Raising a lower bound one operator at a time: 7 electrons in 6 orbitals of NF⁺ at 1.04 Å

NF⁺, with its nuclei 1.04 Å apart along z. We keep 7 electrons in 6 localized ROHF/cc-pVDZ orbitals of the doublet, and freeze the other 8. Filled in the mean field: 1 = sp(N), 2 = σ(N–F), 3 = πx(N–F). Half filled: 4 = πx*(N–F). Empty: 5 = πy*(N–F), 6 = σ*(N–F).

Let a_p and b_p remove an up and a down electron from orbital p, and E_pq = a_p†a_q + b_p†b_q. Then H = Σ h_pq E_pq + ½ Σ (pq|rs) (E_pq E_rs − δ_qr E_ps) is defined by these rounded integrals, with h_pq = h_qp and (pq|rs) = (qp|rs) = (rs|pq). Any others are set to zero. That can drop small repulsion integrals, apart from their mean field, which we add to h. With that and the rounding, this H is only a model of the active space. Energies are in millihartree.
h11 = −4501, h22 = −6604, h33 = −5038, h44 = −4393, h55 = −4455, h66 = −4201, h12 = −134, h16 = −202, h26 = 122, h34 = −25
(11|11) = 794, (11|22) = 523, (11|33) = 417, (11|44) = 666, (11|55) = 651, (11|66) = 591, (22|22) = 1115, (22|33) = 821, (22|44) = 648, (22|55) = 657, (22|66) = 884, (33|33) = 843, (33|44) = 554, (33|55) = 542, (33|66) = 693, (44|44) = 703, (44|55) = 631, (44|66) = 652, (55|55) = 685, (55|66) = 654, (66|66) = 798
(13|13) = 14, (14|14) = 112, (15|15) = 107, (16|16) = 57, (23|23) = 98, (24|24) = 24, (25|25) = 25, (26|26) = 197, (34|34) = 118, (35|35) = 13, (36|36) = 38, (45|45) = 31, (46|46) = 44, (56|56) = 45
(11|16) = −74, (11|26) = 104, (11|34) = 115, (22|12) = −20, (22|16) = 90, (22|26) = −114, (22|34) = −51, (33|12) = −19, (33|16) = 72, (33|26) = −151, (33|34) = −140, (44|26) = 65, (44|34) = 75, (55|26) = 48, (55|34) = 45, (66|12) = −12, (66|16) = 41, (66|26) = −36
(12|26) = 31, (12|34) = 18, (13|14) = 37, (13|24) = 12, (13|46) = 12, (14|23) = 34, (14|24) = 24, (14|36) = 13, (14|46) = 33, (15|25) = 21, (15|56) = 31, (16|26) = −29, (16|34) = −22, (23|36) = −30, (23|46) = 47, (24|36) = 24, (24|46) = 20, (25|56) = 14, (26|34) = 115

E₀ is the lowest energy of this finite-basis H for 7 electrons with total spin 1/2. ⟨H⟩ is linear in the moments γ_pq = ⟨E_pq⟩ and Γ(pq|rs) = ⟨E_pq E_rs⟩ − δ_qr γ_ps, the spin-free one- and two-electron reduced density matrices (RDMs). As H is real, we can take the state to be real, with γ_pq = γ_qp and Γ(pq|rs) = Γ(rs|pq) = Γ(qp|sr). Minimizing ⟨H⟩ over all values of the moments that meet a chosen set of necessary conditions is a semidefinite program, and gives a lower bound (the variational 2-RDM method, or bootstrap).

Our operators are the excitations E_pq, the triplet excitations M_pq = √6 b_p†a_q, the singlet pairs S_pq = b_q a_p + b_p a_q, the triplet pairs T_pq = √6 a_q a_p, the hole pairs S† and T†, and c_p = √2 a_p and c†. The square roots only clear fractions. Averaging a state over all directions of its spin leaves γ and Γ unchanged, so we always do so, for trial states too. Then γ and Γ determine the averages of our operators' products. Normal ordering gives
⟨E_pq†E_rs⟩ = δ_pr γ_qs + Γ(qp|rs)
⟨M_pq†M_rs⟩ = 3δ_pr γ_qs − Γ(qp|rs) − 2Γ(qs|rp)
⟨S_pq†S_rs⟩ = Γ(pr|qs) + Γ(ps|qr)
⟨T_pq†T_rs⟩ = Γ(pr|qs) − Γ(ps|qr)
For holes, add 2δ_pq w_rs + 2δ_rs w_pq − δ_ps w_rq − δ_rq w_ps to each Γ(pq|rs), where w = δ − γ.

The N-representability conditions that we impose are:
- Sum rules, two for the number of electrons and one for the total spin: Σ γ_pp = 7, Σ_r Γ(pq|rr) = 6γ_pq and Σ Γ(pq|qp) = −12.
- Box bounds: 0 ≤ γ_pp ≤ 2, 0 ≤ Γ(pp|qq) ≤ 4, and any other γ is within ±1 and Γ within ±2.
- ⟨A†A⟩ ≥ 0 for each single operator A above.
- The square O†O has ⟨O†O⟩ ≥ 0 for every real combination O of the operators in a chosen basis, so that their moment matrix ⟨A†B⟩ is positive semidefinite. It has a block for each type of operator, and the constant 1 counts as type E. Complete blocks give the P (S, T), Q (S†, T†) and G (E, M) conditions.

This H is small enough to diagonalize, so we do that first. To make a trial state, we take the main kets of the exact lowest state, and optimize and round their amplitudes. This trial state, which we don't normalize, gives an upper bound. In its kets, pq creates the singlet pair a_p†b_q† + a_q†b_p†, pp creates a_p†b_p†, and a lone p creates a_p†.
ψ = 100|11 22 33 5⟩ − 10|22 33 44 5⟩ + 8|11 22 34 5⟩ − 8|11 22 44 5⟩ − 4|11 33 66 5⟩ − 3|11 26 34 5⟩ − 2|15 22 33 6⟩ + 2|16 22 34 5⟩ − 2|22 33 66 5⟩ − |11 22 66 5⟩ + |11 23 46 5⟩ + |11 26 44 5⟩ − |12 33 66 5⟩
Its energy is U ≈ −23669.552. The orbitals hold 1.98, 1.99, 1.97, 0.05, 1.00 and 0.01 electrons. By the gap we mean U minus the lower bound, and by a gain or loss a rise or fall of the lower bound. We also solve with complete blocks beforehand, and use that bound and E₀ to judge our progress and decide when to stop.

We start from 93 operators, and add 7 by a quick search that, after each solve, takes the candidate with the highest estimated gain per operator. That gives this basis:
Complete blocks: c, c†
Block E: all but E12, E13, E14, E21, E25, E31, E35, E45, E52, E53, E54, E56, E61 and E65
Block M: all but M16, M21, M25, M31, M35, M41, M45, M52, M53, M54, M61 and M65
Block S: all but S12, S13, S14, S16, S25, S35, S45 and S56
Block S†: all but S13†, S14†, S16†, S25†, S35†, S45† and S56†
Block T: T15, T23, T24, T26, T34, T36, T46
Block T†: T15†, T23†, T24†, T26†, T34†, T36†, T46†
The bound is then −23810.0.

At each step we look for single operators or small groups that would rule out the current minimizer, and shortlist them, mainly by cheap estimates that use ψ. We try each candidate by solving again, and keep the one that raises the bound most per operator. Those that we show or work through are picked afterwards: the winner, and a sample that favours large gains and violations. Choices are made before rounding, and ties or very near ties are broken arbitrarily. Gains, losses and computed bounds follow from the rounded gaps, so a very small gain or loss shows as zero. Moments, matrix entries, weights and other diagnostics are each rounded from unrounded values, so they can disagree in the last digits, or show as zero when small. Numbers are computed in floating point unless they are called proved. Proved bounds are rounded outwards, and the windows between them come from the printed numbers. By the minimizer we mean the optimal moments, taken near their analytic centre if they aren't unique.

In tables, O combines the new operators, and perhaps some already in the basis, so that its square has a negative average at the minimizer.

Steps 1 and 2, showing only what we keep:
step | gap | add | O | ⟨O†O⟩ | in ψ | gain
1 | 140.4 | M16 | M16 − M55 | −7.7 | 2.9 | 83.3
2 | 57.1 | M21 | M21 − 0.9 M34 | −0.49 | 0.056 | 24.9

The dual solution is a certificate: it writes ⟨H⟩ as the bound plus nonnegative terms, such as weighted squares. A term's slack is its value in ψ, so the slacks add up to the gap and show where the bound, or ψ, falls short. In a tight certificate, an operator's square can therefore have a large weight only if the operator nearly annihilates ψ. A certificate's split into squares isn't unique, so squares that we quote in different places can come from different splits. If a square averages to −v at the minimizer, forcing it up to zero should raise the bound by about kv²/2, where k is its stiffness. A new operator often gains more than that, since it allows other squares too. One extra solve gives the stiffness of every square: 1/k = gᵀ(∇²Φ)⁻¹g, where g is the gradient of that average with respect to the independent moments, and Φ = −μ Σ log det is the interior-point solver's barrier, summed over the blocks and scalar inequalities, at the central path's point with μ = gap/200.

Step 3. The gap is 32.2. We try 24 candidates, and show 10.
(a) The minimizer has Γ(13|24) = 0.12 (0.00 in ψ; coefficient 24 in ⟨H⟩, counting every term with this moment) and Γ(11|44) = 0.16 (0.06 in ψ). For A = M14, B = M32, C = M41 and D = M42,
⟨A†A⟩ = 3γ44 − 2Γ(11|44) − Γ(14|41) = 0.170
⟨A†B⟩ = −2Γ(13|24) − Γ(14|23) = −0.117, ⟨B†B⟩ = 3γ22 − 2Γ(22|33) − Γ(23|32) = 0.128
⟨A†C⟩ = −3Γ(14|14) = 0.79, ⟨B†C⟩ = −2Γ(12|34) − Γ(14|32) = −0.01, ⟨C†C⟩ = 3γ11 − 2Γ(11|44) − Γ(14|41) = 5.58
⟨A†D⟩ = −3Γ(14|24) = −0.01, ⟨B†D⟩ = −2Γ(22|34) − Γ(23|42) = −0.44, ⟨C†D⟩ = 3γ12 − 2Γ(12|44) − Γ(14|42) = 0.02, ⟨D†D⟩ = 3γ22 − 2Γ(22|44) − Γ(24|42) = 5.56
So O = A + 0.9B − 0.1C + 0.1D has ⟨O†O⟩ = −0.063, against 0.053 in ψ.
Adding M41 would give the enlarged matrix the lowest eigenvalue −0.068, whose eigenvector's square has stiffness 670, which suggests a gain of 1.5. It gains 1.5.
(b) The minimizer has Γ(13|24) = 0.12 (0.00 in ψ; coefficient 24 in ⟨H⟩), Γ(24|42) = −0.14 (−0.05 in ψ; coefficient 24 in ⟨H⟩), γ11 = 1.94, γ44 = 0.14 and Γ(13|31) = −1.92. For O = E24 − 0.9 E31,
⟨O†O⟩ = [γ44 + Γ(24|42)] + 0.81[γ11 + Γ(13|31)] − 1.8Γ(13|24) = 0.00 + 0.02 − 0.22 = −0.20, against 0.026 in ψ.
Adding E31 would give eigenvalue −0.12 and stiffness 830, so we expect 6.0. It gains 4.3.
(c) The minimizer has Γ(14|23) = −0.125 (0.00 in ψ; coefficient 68 in ⟨H⟩), Γ(22|44) = 0.267 (0.10 in ψ), γ11 = 1.943, γ44 = 0.138, Γ(11|33) = 3.85 and Γ(13|24) = 0.121. For O = M24 − 0.8 M31,
⟨O†O⟩ = [3γ44 − 2Γ(22|44) − Γ(24|42)] + 0.64[3γ11 − 2Γ(11|33) − Γ(13|31)] + 1.6[Γ(13|24) + 2Γ(14|23)] = 0.020 + 0.031 − 0.206 = −0.155, against 0.069 in ψ.
Adding M31 would give eigenvalue −0.16 and stiffness 390, so we expect 5.0. It gains 7.3.
Gains from other candidates: E25 → 0.2; E56 → 2.5; S12 → 0.5; S16 → 0.3; S14† → 1.9; S16† → 1.4; T12† → 4.1.
We keep M31, which moves an electron from sp(N) to πx(N–F) and flips its spin. Since M31 puts an electron into the nearly full πx(N–F), it nearly annihilates ψ, and its square averages to only 0.093 there. The new certificate has M31 in the square of M46 + 0.92 M24 − 0.79 M31 + 0.55 M36 + …, with weight 31, and its cross terms with M31 supply 55 of the coefficient 144 of Γ(16|33) in ⟨H⟩.

Step 4. The gap is 24.91. We try 25 candidates, and show 10.
(a) The minimizer has Γ(16|34) = 0.17 (0.08 in ψ; coefficient −44 in ⟨H⟩) and Γ(34|43) = −0.10 (0.00 in ψ; coefficient 118 in ⟨H⟩). For A = E16, B = E34, C = E43 and D = E61,
⟨A†A⟩ = γ66 + Γ(16|61) = 0.0234
⟨A†B⟩ = Γ(16|43) = −0.0092, ⟨B†B⟩ = γ44 + Γ(34|43) = 0.072
⟨A†C⟩ = Γ(16|34) = 0.168, ⟨B†C⟩ = Γ(34|34) = −0.187, ⟨C†C⟩ = γ33 + Γ(34|43) = 1.86
⟨A†D⟩ = Γ(16|16) = −0.121, ⟨B†D⟩ = Γ(16|34) = 0.168, ⟨C†D⟩ = Γ(16|43) = −0.01, ⟨D†D⟩ = γ11 + Γ(16|61) = 1.95
So O = A − 0.4B − 0.13C + 0.1D has ⟨O†O⟩ = −0.0073, against 0.020 in ψ.
Adding E61 would give eigenvalue −0.020 and stiffness 5000, so we expect 1.0. It gains 2.77.
(b) The minimizer has Γ(11|55) = 1.77 (1.98 in ψ) and Γ(22|55) = 1.81 (1.99 in ψ). For A = S15† and B = S25†,
⟨A†A⟩ = 2 − γ11 − γ55 + Γ(11|55) + Γ(15|51) = 0
⟨A†B⟩ = −γ12 + Γ(12|55) + Γ(15|52) = −0.062, ⟨B†B⟩ = 2 − γ22 − γ55 + Γ(22|55) + Γ(25|52) = 0.00
So O = A + B has ⟨O†O⟩ = −0.12, against 0.013 in ψ.
Adding S25† would give eigenvalue −0.062 and stiffness 450, so we expect 0.86. It gains 0.92.
(c) The minimizer has Γ(11|55) = 1.77 (1.98 in ψ) and Γ(15|56) = −0.21 (−0.04 in ψ; coefficient 62 in ⟨H⟩). For A = S15† and B = S56†,
⟨A†A⟩ = 2 − γ11 − γ55 + Γ(11|55) + Γ(15|51) = 0
⟨A†B⟩ = −γ16 + Γ(15|56) + Γ(16|55) = −0.20, ⟨B†B⟩ = 2 − γ55 − γ66 + Γ(55|66) + Γ(56|65) = 1.07
So O = A + 0.2B has ⟨O†O⟩ = −0.037, against 0.035 in ψ.
Adding S56† would give eigenvalue −0.035 and stiffness 1900, so we expect 1.2. It gains 1.56.
Gains from other candidates: E13 → 0.08; E21 → 0.06; M25 → 0.04; M61 → 1.28; S16† → 1.69; T12† → 0.40; T13† → 0.03.
We keep E61, which moves an electron from sp(N) to σ*(N–F).

Step 5. The gap is 22.14. We try 25 candidates, and show 10.
Slack in each block or other part of the certificate, leaving out any that rounds to zero: single operators 1.9, E 4.1, M 12.0, S 0.4, S† 3.2, T† 0.5.
Terms with most slack, taking at most one from each block: the square of M16 + 0.71 M21 + 0.49 M26 + 0.29 M11 + … with weight 84 has 7; the square of E26 + 0.45 E34 − 0.28 E33 + 0.33 + … with weight 536 has 2.2.
The off-diagonal moments that lower the minimizer's energy most, relative to ψ, are γ16 = 0.07 (0.03 in ψ; coefficient −404 in ⟨H⟩), Γ(14|41) = −0.13 (−0.03 in ψ; coefficient 112 in ⟨H⟩), Γ(34|43) = −0.09 (0.00 in ψ; coefficient 118 in ⟨H⟩) and Γ(26|26) = −0.13 (−0.08 in ψ; coefficient 197 in ⟨H⟩).
The minimizer has Γ(15|56) = −0.193 (−0.04 in ψ; coefficient 62 in ⟨H⟩), Γ(56|65) = −0.025 (−0.006 in ψ; coefficient 45 in ⟨H⟩), γ11 = 1.95, γ16 = 0.072, γ66 = 0.025 and Γ(15|51) = −0.91. For O = E56 + 0.1 E51,
⟨O†O⟩ = [γ66 + Γ(56|65)] + 0.01[γ11 + Γ(15|51)] + 0.2[γ16 + Γ(15|56)] = 0.0000 + 0.0104 − 0.0242 = −0.0138, against 0.012 in ψ.
Adding E56 would give eigenvalue −0.022 and stiffness 2800, so we expect 0.68. It gains 1.13.
Other candidates:
add | lowest eigenvector of the enlarged matrix | eigenvalue −v | eigenvector's square in ψ | k | kv²/2 | gain
E25 | 0.7 E15 + 0.7 E25 + … | −0.057 | 0.0066 | 330 | 0.54 | 0.54
E25, E65 | 0.8 E15 + 0.6 E25 + 0.2 E65 + … | −0.092 | 0.032 | 360 | 1.5 | 1.94
E65 | E15 + 0.2 E65 + 0.04 E51 | −0.031 | 0.038 | 760 | 0.37 | 0.42
M61 | 0.6 M16 − 0.5 M11 + 0.5 M34 − 0.07 M61 + … | −0.026 | 0.024 | 2200 | 0.74 | 1.32
S16† | 0.6 S16† + 0.6 S11† + 0.5 S26† − 0.2 S33† + … | −0.019 | 0.010 | 4300 | 0.78 | 2.29
S25† | 0.7 S15† + 0.7 S25† | −0.060 | 0.0066 | 410 | 0.74 | 0.83
S56† | S15† + 0.2 S56† | −0.029 | 0.025 | 2400 | 1.0 | 1.40
T12† | 0.7 T34† − 0.7 T12† + … | −0.063 | 0.0006 | 220 | 0.44 | 0.63
T25† | 0.9 T25† − 0.5 T15† | −0.012 | 0.023 | 160 | 0.01 | 0.02
We keep S16†, which puts a singlet pair into sp(N) and σ*(N–F). Since S16† puts an electron into the nearly full sp(N), it nearly annihilates ψ, and its square averages to only 0.023 there. The new certificate has S16† in the square of S11† + 0.64 S26† + 0.52 S16† + 0.46 S12† + …, with weight 139.

Step 6. The gap is 19.85. We try 24 candidates, and show 8.
(a) The minimizer has Γ(11|44) = 0.22 (0.06 in ψ). For A = M23, B = M14, C = M13 and D = M41,
⟨A†A⟩ = 3γ33 − 2Γ(22|33) − Γ(23|32) = 0.030
⟨A†B⟩ = −2Γ(12|34) − Γ(14|32) = 0.024, ⟨B†B⟩ = 3γ44 − 2Γ(11|44) − Γ(14|41) = 0.120
⟨A†C⟩ = −2Γ(12|33) − Γ(13|32) = −0.037, ⟨B†C⟩ = 3γ34 − 2Γ(11|34) − Γ(13|41) = 0.011, ⟨C†C⟩ = 3γ33 − 2Γ(11|33) − Γ(13|31) = 0.090
⟨A†D⟩ = −2Γ(13|24) − Γ(14|23) = −0.039, ⟨B†D⟩ = −3Γ(14|14) = 0.69, ⟨C†D⟩ = −3Γ(13|14) = −0.05, ⟨D†D⟩ = 3γ11 − 2Γ(11|44) − Γ(14|41) = 5.55
So O = A − 0.8B + 0.5C + 0.1D has ⟨O†O⟩ = −0.023, against 0.023 in ψ.
Adding M41 would give eigenvalue −0.039 and stiffness 610, so we expect 0.46. It gains 0.82.
(b) The minimizer has Γ(11|55) = 1.82 (1.98 in ψ). For A = S15† and B = S56†,
⟨A†A⟩ = 2 − γ11 − γ55 + Γ(11|55) + Γ(15|51) = 0
⟨A†B⟩ = −γ16 + Γ(15|56) + Γ(16|55) = −0.15, ⟨B†B⟩ = 2 − γ55 − γ66 + Γ(55|66) + Γ(56|65) = 1.06
So O = A + 0.1B has ⟨O†O⟩ = −0.019, against 0.014 in ψ.
Adding S56† would give eigenvalue −0.020 and stiffness 3000, so we expect 0.60. It gains 0.83.
(c) The minimizer has γ44 = 0.15 (0.05 in ψ). For A = T34† and B = T12†,
⟨A†A⟩ = 6 − 3γ33 − 3γ44 + Γ(33|44) − Γ(34|43) = 0
⟨A†B⟩ = Γ(13|24) − Γ(14|23) = 0.062, ⟨B†B⟩ = 6 − 3γ11 − 3γ22 + Γ(11|22) − Γ(12|21) = 0.02
So O = A − 0.9B has ⟨O†O⟩ = −0.10, against 0.001 in ψ.
Adding T12† would give eigenvalue −0.054 and stiffness 200, so we expect 0.29. It gains 0.42.
Gains from other candidates: E25 → 0.16; E56 → 0.74; M61 → 0.50; S14† → 0.51; S25† → 0.61.
We keep S56†, which puts a singlet pair into πy*(N–F) and σ*(N–F). The new certificate has S56† in the square of S15† + 0.11 S56†, with weight 55, and its cross terms with S56† supply 12 of the coefficient 62 of Γ(15|56) in ⟨H⟩.

Step 7. The gap is 19.02. We try 22 candidates, and show 10.
(a) The minimizer has Γ(22|55) = 1.78 (1.99 in ψ) and Γ(11|55) = 1.75 (1.98 in ψ). For A = S25† and B = S15†,
⟨A†A⟩ = 2 − γ22 − γ55 + Γ(22|55) + Γ(25|52) = 0
⟨A†B⟩ = −γ12 + Γ(12|55) + Γ(15|52) = −0.070, ⟨B†B⟩ = 2 − γ11 − γ55 + Γ(11|55) + Γ(15|51) = 0.01
So O = A + 0.9B has ⟨O†O⟩ = −0.12, against 0.011 in ψ.
Adding S25† would give eigenvalue −0.074 and stiffness 320, so we expect 0.88. It gains 0.94.
(b) The minimizer has γ55 = 0.904 (1.00 in ψ), Γ(15|52) = −0.062 (0.00 in ψ; coefficient 42 in ⟨H⟩), Γ(15|51) = −0.88 and Γ(25|52) = −0.90. For O = E25 + 0.9 E15,
⟨O†O⟩ = [γ55 + Γ(25|52)] + 0.81[γ55 + Γ(15|51)] + 1.8Γ(15|52) = 0.004 + 0.019 − 0.112 = −0.089, against 0.011 in ψ.
Adding E25 would give eigenvalue −0.045 and stiffness 250, so we expect 0.25. It gains 0.25.
Gains from other candidates: E21 → 0.14; E31 → 0.59; E56 → 0.48; M41 → 0.87; S16 → 0.40; S14† → 0.59; T12† → 0.42; T25† → 0.02.
We keep S25†, which puts a singlet pair into σ(N–F) and πy*(N–F). The new certificate has S25† in the square of S15† + 0.21 S25† + 0.13 S56†, with weight 57, and its cross terms with S25† supply 24 of the coefficient 42 of Γ(15|52) in ⟨H⟩.

Step 8. The gap is 18.08. We try 22 candidates, and show 8.
add | eigenvector | −v | in ψ | k | kv²/2 | gain
E14 | 0.7 E14 + 0.4 E24 + 0.4 E32 + 0.3 E46 + … | −0.027 | 0.0048 | 580 | 0.21 | 0.40
E56 | E56 + 0.2 E15 + 0.1 E51 | −0.021 | 0.020 | 2900 | 0.64 | 1.00
E65 | E15 + 0.2 E65 + 0.05 E51 | −0.0068 | 0.039 | 1300 | 0.03 | 0.04
M41 | 0.5 M31 − 0.4 M14 + 0.4 M13 + 0.1 M41 + … | −0.035 | 0.0085 | 880 | 0.54 | 0.82
M61 | 0.7 M16 + 0.5 M34 − 0.3 M11 − 0.05 M61 + … | −0.012 | 0.019 | 3100 | 0.22 | 0.50
S14† | 0.8 S14† + 0.5 S24† + 0.2 S23† + 0.2 S36† + … | −0.020 | 0.0037 | 1700 | 0.34 | 0.82
T12† | 0.8 T34† − 0.7 T12† + 0.03 T26† | −0.055 | 0.0006 | 210 | 0.32 | 0.40
T13† | 0.7 T24† + 0.5 T23† + 0.4 T36† + 0.2 T13† + … | −0.0013 | 0.0012 | 2100 | <0.01 | 0.00
We keep E56, which moves an electron from σ*(N–F) to πy*(N–F). The new certificate has E56 in the square of E56 + 0.23 E15 + 0.09 E51, with weight 75, and its cross terms with E56 supply 13 of the coefficient 62 of Γ(15|56) in ⟨H⟩.

Step 9. The gap is 17.08. We try 22 candidates, and show 12.
(a) The minimizer has γ11 = 1.959 (1.977 in ψ) and Γ(44|66) = 0.025 (0.007 in ψ). For A = M31, B = M46, C = M13 and D = M41,
⟨A†A⟩ = 3γ11 − 2Γ(11|33) − Γ(13|31) = 0.086
⟨A†B⟩ = −Γ(13|46) − 2Γ(16|43) = 0.010, ⟨B†B⟩ = 3γ66 − 2Γ(44|66) − Γ(46|64) = 0.014
⟨A†C⟩ = −3Γ(13|13) = −0.064, ⟨B†C⟩ = −Γ(13|64) − 2Γ(14|63) = −0.011, ⟨C†C⟩ = 3γ33 − 2Γ(11|33) − Γ(13|31) = 0.080
⟨A†D⟩ = −2Γ(11|34) − Γ(13|41) = −0.417, ⟨B†D⟩ = 3γ16 − Γ(14|46) − 2Γ(16|44) = 0.19, ⟨C†D⟩ = −3Γ(13|14) = −0.04, ⟨D†D⟩ = 3γ11 − 2Γ(11|44) − Γ(14|41) = 5.35
So O = A − 0.9B + 0.6C + 0.1D has ⟨O†O⟩ = −0.026, against 0.033 in ψ.
Adding M41 would give eigenvalue −0.039 and stiffness 930, so we expect 0.71. It gains 0.99.
(b) The minimizer has γ44 = 0.22 (0.05 in ψ). For A = T14† and B = T23†,
⟨A†A⟩ = 6 − 3γ11 − 3γ44 + Γ(11|44) − Γ(14|41) = 0.00
⟨A†B⟩ = Γ(12|43) − Γ(13|42) = 0.042, ⟨B†B⟩ = 6 − 3γ22 − 3γ33 + Γ(22|33) − Γ(23|32) = 0.01
So O = A − B has ⟨O†O⟩ = −0.074, against 0.012 in ψ.
Adding T14† would give eigenvalue −0.042 and stiffness 280, so we expect 0.25. It gains 0.43.
(c) The minimizer has γ44 = 0.22 (0.05 in ψ) and Γ(14|41) = −0.17 (−0.03 in ψ; coefficient 112 in ⟨H⟩). For A = S14† and B = S24†,
⟨A†A⟩ = 2 − γ11 − γ44 + Γ(11|44) + Γ(14|41) = 0
⟨A†B⟩ = −γ12 + Γ(12|44) + Γ(14|42) = −0.013, ⟨B†B⟩ = 2 − γ22 − γ44 + Γ(22|44) + Γ(24|42) = 0.006
So O = A + 0.8B has ⟨O†O⟩ = −0.017, against 0.0020 in ψ.
Adding S14† would give eigenvalue −0.018 and stiffness 2100, so we expect 0.34. It gains 0.93.
Gains from other candidates: E13 → 0.26; E14 → 0.35; E31 → 0.65; M25 → 0.03; M61 → 0.72; S12 → 0.12; S16 → 0.29; T12† → 0.41; T13† → 0.02.
We keep M41, which moves an electron from sp(N) to πx*(N–F) and flips its spin. To see why M31 and M41 go together, note that M31|11 22 34 5⟩ = −M41|11 22 33 5⟩. These kets have amplitudes 8 and 100 in ψ, so they cancel in M31 + 0.08 M41. Its square averages to 0.063 in ψ, against 0.093 for M31 alone. The new certificate has M41 in the square of M31 − 0.85 M46 + 0.66 M13 + 0.11 M41 + …, with weight 19.

Step 10. The gap is 16.09. We try 22 candidates, and show 10.
(a) The minimizer has Γ(14|41) = −0.19 (−0.03 in ψ; coefficient 112 in ⟨H⟩). For A = E14, B = E32, C = E46 and D = E41,
⟨A†A⟩ = γ44 + Γ(14|41) = 0.030
⟨A†B⟩ = Γ(14|23) = −0.022, ⟨B†B⟩ = γ22 + Γ(23|32) = 0.041
⟨A†C⟩ = Γ(14|64) = −0.008, ⟨B†C⟩ = Γ(23|46) = −0.020, ⟨C†C⟩ = γ66 + Γ(46|64) = 0.014
⟨A†D⟩ = Γ(14|14) = −0.21, ⟨B†D⟩ = Γ(14|32) = −0.01, ⟨C†D⟩ = γ16 + Γ(14|46) = −0.01, ⟨D†D⟩ = γ11 + Γ(14|41) = 1.76
So O = A + 0.7B + 0.7C + 0.1D has ⟨O†O⟩ = −0.032, against 0.010 in ψ.
Adding E14 would give eigenvalue −0.027 and stiffness 890, so we expect 0.32. It gains 0.80.
(b) The minimizer has γ44 = 0.22 (0.05 in ψ). For A = T34† and B = T12†,
⟨A†A⟩ = 6 − 3γ33 − 3γ44 + Γ(33|44) − Γ(34|43) = 0
⟨A†B⟩ = Γ(13|24) − Γ(14|23) = 0.046, ⟨B†B⟩ = 6 − 3γ11 − 3γ22 + Γ(11|22) − Γ(12|21) = 0.01
So O = A − 0.9B has ⟨O†O⟩ = −0.075, against 0.0012 in ψ.
Adding T12† would give eigenvalue −0.039 and stiffness 300, so we expect 0.23. It gains 0.38.
(c) The minimizer has γ44 = 0.22 (0.05 in ψ) and Γ(14|41) = −0.19 (−0.03 in ψ; coefficient 112 in ⟨H⟩). For A = S14† and B = S24†,
⟨A†A⟩ = 2 − γ11 − γ44 + Γ(11|44) + Γ(14|41) = 0
⟨A†B⟩ = −γ12 + Γ(12|44) + Γ(14|42) = −0.017, ⟨B†B⟩ = 2 − γ22 − γ44 + Γ(22|44) + Γ(24|42) = 0.006
So O = A + 0.8B has ⟨O†O⟩ = −0.023, against 0.0020 in ψ.
Adding S14† would give eigenvalue −0.020 and stiffness 1800, so we expect 0.36. It gains 1.13.
Gains from other candidates: E12 → 0.21; E31 → 0.57; E52 → 0.12; E65 → 0.11; M61 → 0.52; S12 → 0.13; S14 → 0.01.
We keep S14†, which puts a singlet pair into sp(N) and πx*(N–F). The new certificate has S14† in the square of S14† + 0.37 S36† + 0.27 S24† + 0.17 S23† + …, with weight 91, and its cross terms with S14† supply all of the coefficient 48 of Γ(14|42) in ⟨H⟩.

Step 11. The gap is 14.96. We try 22 candidates, and show 10.
add | eigenvector | −v | in ψ | k | kv²/2 | gain
E12 | 0.7 E34 − 0.4 E22 − 0.3 E12 + 0.3 E44 + … | −0.0035 | 0.0038 | 8000 | 0.05 | 0.17
E14 | 0.7 E14 + 0.4 E32 + 0.4 E46 + 0.2 E23 + … | −0.020 | 0.0052 | 1500 | 0.30 | 0.67
E31 | 0.7 E24 − 0.6 E31 + 0.3 E36 − 0.07 E23 + … | −0.018 | 0.0072 | 1500 | 0.24 | 0.74
E52 | E56 + 0.2 E15 + 0.1 E51 + 0.05 E52 | −0.0033 | 0.015 | 21000 | 0.11 | 0.20
M35, M45, M54 | M35 + 0.09 M54 + 0.09 M45 | −0.011 | 0.033 | 340 | 0.02 | 0.03
M61 | 0.8 M16 + 0.4 M34 − 0.3 M26 − 0.04 M61 + … | −0.011 | 0.0072 | 5800 | 0.35 | 0.58
S35, S45 | S45 − 0.1 S35 | −0.011 | 0.021 | 1800 | 0.11 | 0.15
T12† | 0.8 T34† − 0.7 T12† + … | −0.038 | 0.0007 | 420 | 0.30 | 0.44
T13† | 0.6 T24† − 0.6 T13† + 0.5 T36† + 0.1 T23† + … | −0.019 | 0.0020 | 1100 | 0.20 | 0.46
T14† | 0.6 T14† − 0.6 T23† + 0.5 T24† + 0.2 T36† + … | −0.023 | 0.0030 | 400 | 0.11 | 0.30
We keep E31, which moves an electron from sp(N) to πx(N–F). The new certificate has E31 in the square of E36 + 0.39 E24 + 0.36 E46 − 0.27 E31 + …, with weight 131, and its cross terms with E31 supply −71 of the coefficient −404 of γ16 in ⟨H⟩.

Step 12. The gap is 14.22. We try 23 candidates, and show 7.
Terms with most slack: the square of M16 + 0.86 M26 + 0.32 M11 − 0.3 M33 + … with weight 62 has 2.6; the square of E26 + 0.41 E34 − 0.26 E16 + 0.54 + … with weight 617 has 1.4; the square of S11† + 0.73 S22† + 0.53 S33† + 0.27 S12† + … with weight 106 has 1.3.
(a) The minimizer has Γ(15|56) = −0.12 (−0.04 in ψ; coefficient 62 in ⟨H⟩) and Γ(14|46) = −0.032 (−0.003 in ψ; coefficient 66 in ⟨H⟩). For A = M16, B = M44, C = M55 and D = M61,
⟨A†A⟩ = 3γ66 − 2Γ(11|66) − Γ(16|61) = 0.0284
⟨A†B⟩ = −2Γ(14|46) − Γ(16|44) = 0.0727, ⟨B†B⟩ = 3γ44 − 3Γ(44|44) = 0.48
⟨A†C⟩ = −2Γ(15|56) − Γ(16|55) = 0.199, ⟨B†C⟩ = −Γ(44|55) − 2Γ(45|54) = 0.08, ⟨C†C⟩ = 3γ55 − 3Γ(55|55) = 2.59
⟨A†D⟩ = −3Γ(16|16) = 0.221, ⟨B†D⟩ = −2Γ(14|46) − Γ(16|44) = 0.07, ⟨C†D⟩ = −2Γ(15|56) − Γ(16|55) = 0.20, ⟨D†D⟩ = 3γ11 − 2Γ(11|66) − Γ(16|61) = 5.85
So O = A − 0.13B − 0.07C − 0.03D has ⟨O†O⟩ = −0.0027, against 0.010 in ψ.
Adding M61 would give eigenvalue −0.012 and stiffness 6300, so we expect 0.45. It gains 0.59.
(b) The minimizer has Γ(15|56) = −0.12 (−0.04 in ψ; coefficient 62 in ⟨H⟩) and Γ(25|56) = −0.06 (0.01 in ψ; coefficient 28 in ⟨H⟩). For A = E56, B = E51 and C = E52,
⟨A†A⟩ = γ66 + Γ(56|65) = 0.0099
⟨A†B⟩ = γ16 + Γ(15|56) = −0.097, ⟨B†B⟩ = γ11 + Γ(15|51) = 1.11
⟨A†C⟩ = γ26 + Γ(25|56) = −0.065, ⟨B†C⟩ = γ12 + Γ(15|52) = 0.01, ⟨C†C⟩ = γ22 + Γ(25|52) = 1.12
So O = A + 0.1B + 0.06C has ⟨O†O⟩ = −0.0020, against 0.015 in ψ.
Adding E52 would give eigenvalue −0.0037 and stiffness 21000, so we expect 0.14. It gains 0.23.
Gains from other candidates: E25 → 0.02; S13† → 0.16; T13† → 0.13; T14† → 0.10; T16† → 0.48.
We keep M61, which moves an electron from sp(N) to σ*(N–F) and flips its spin. Note that M16|22 33 66 5⟩ = −M61|11 22 33 5⟩. These kets have amplitudes −2 and 100 in ψ, so they cancel in M16 − 0.02 M61. Its square averages to 0.0018 in ψ, against 0.0040 for M16 alone.

Step 13. The gap is 13.63. We try 22 candidates, and show 6.
Slack by part: single operators 0.4, E 3.7, M 6.0, S 0.3, S† 2.9, T† 0.3.
add | eigenvector | −v | in ψ | k | kv²/2 | gain
E14 | 0.7 E14 + 0.5 E46 + 0.3 E32 + 0.3 E36 + … | −0.0063 | 0.0053 | 2800 | 0.06 | 0.23
E52 | E56 + 0.3 E15 + 0.1 E51 + 0.05 E52 | −0.0029 | 0.014 | 28000 | 0.12 | 0.21
S13† | 0.6 S23† − 0.5 S14† − 0.5 S13† − 0.4 S36† + … | −0.0025 | 0.00057 | 12000 | 0.04 | 0.17
T13† | 0.7 T24† + 0.5 T36† − 0.5 T13† + 0.2 T23† + … | −0.0071 | 0.0020 | 1200 | 0.03 | 0.07
T14† | 0.7 T23† − 0.6 T14† − 0.3 T24† − 0.08 T36† + … | −0.010 | 0.0029 | 500 | 0.03 | 0.07
T16† | 0.8 T26† + 0.6 T34† + 0.2 T16† | −0.0044 | 0.0031 | 7300 | 0.07 | 0.32
We keep T16†, which puts a triplet pair into sp(N) and σ*(N–F). The new certificate has T16† in the square of T26† + 0.35 T34† + 0.07 T16†, with weight 248, and its cross terms with T16† supply −98 of the coefficient −268 of γ12 in ⟨H⟩.

With 13 operators added, the bound is −23682.86 and the gap is 13.31. We stop here, because little is left to gain in this way.

To judge what completing one block would gain, we can add up kv²/2 over the negative eigenvectors that it would have at the last minimizer:
block | lowest eigenvalue | Σ kv²/2 | gain
E | −0.0088 | 0.21 | 1.13
M | −0.0035 | 0.01 | 0.05
S | −0.0086 | 0.14 | 0.33
S† | −0.0048 | 0.10 | 0.37
T | 0.0027 | 0 | 0.00
T† | −0.020 | 0.13 | 0.19
Completing every block, which gives all of P, Q and G, would leave a gap of 11.71. Adding the T1 and T2 conditions as well, ⟨O†O + OO†⟩ ≥ 0 for every cubic O, would leave 2.751.

To see which of the first 12 choices still matter, we take each out of the final basis in turn:
operators | gain when added | loss if removed now
M16 | 83.3 | 7.18
M21 | 24.9 | 11.21
M31 | 7.3 | 1.82
E61 | 2.77 | 3.41
S16† | 2.29 | 0.11
S56† | 0.83 | 1.03
S25† | 0.94 | 2.21
E56 | 1.00 | 1.25
M41 | 0.99 | 0.50
S14† | 1.13 | 1.26
E31 | 0.74 | 0.70
M61 | 0.59 | 0.43

The sum-of-squares certificate for the conditions that we chose, rounded to rational numbers and verified in exact arithmetic, proves E₀ ≥ −23682.87. These are some of its main squares:
weight | operator | slack
735 | E26 + 0.24 E34 − 0.21 E33 + 0.47 + … | 1.3
168 | S22† − 0.28 S12† + 0.1 S11† + 0.09 S33† + … | 0.4
164 | S11† + 0.48 S12† + 0.16 S33† + 0.15 S55† + … | 0.6
141 | E34 − 0.4 E16 − 0.2 E33 + 0.18 E11 + … | 0.4
103 | S33† − 0.22 S26† − 0.19 S34† − 0.11 S16† + … | 0.3
11 | M31 + 0.98 M13 − 0.84 M14 + 0.47 M23 + … | 0.3

With the trial state, we have proved −23682.87 ≤ E₀ ≤ −23669.55, a window of 13.32. Our earlier diagonalization gave E₀ ≈ −23671.21, so the lower bound is off by 11.66 and the upper by 1.66.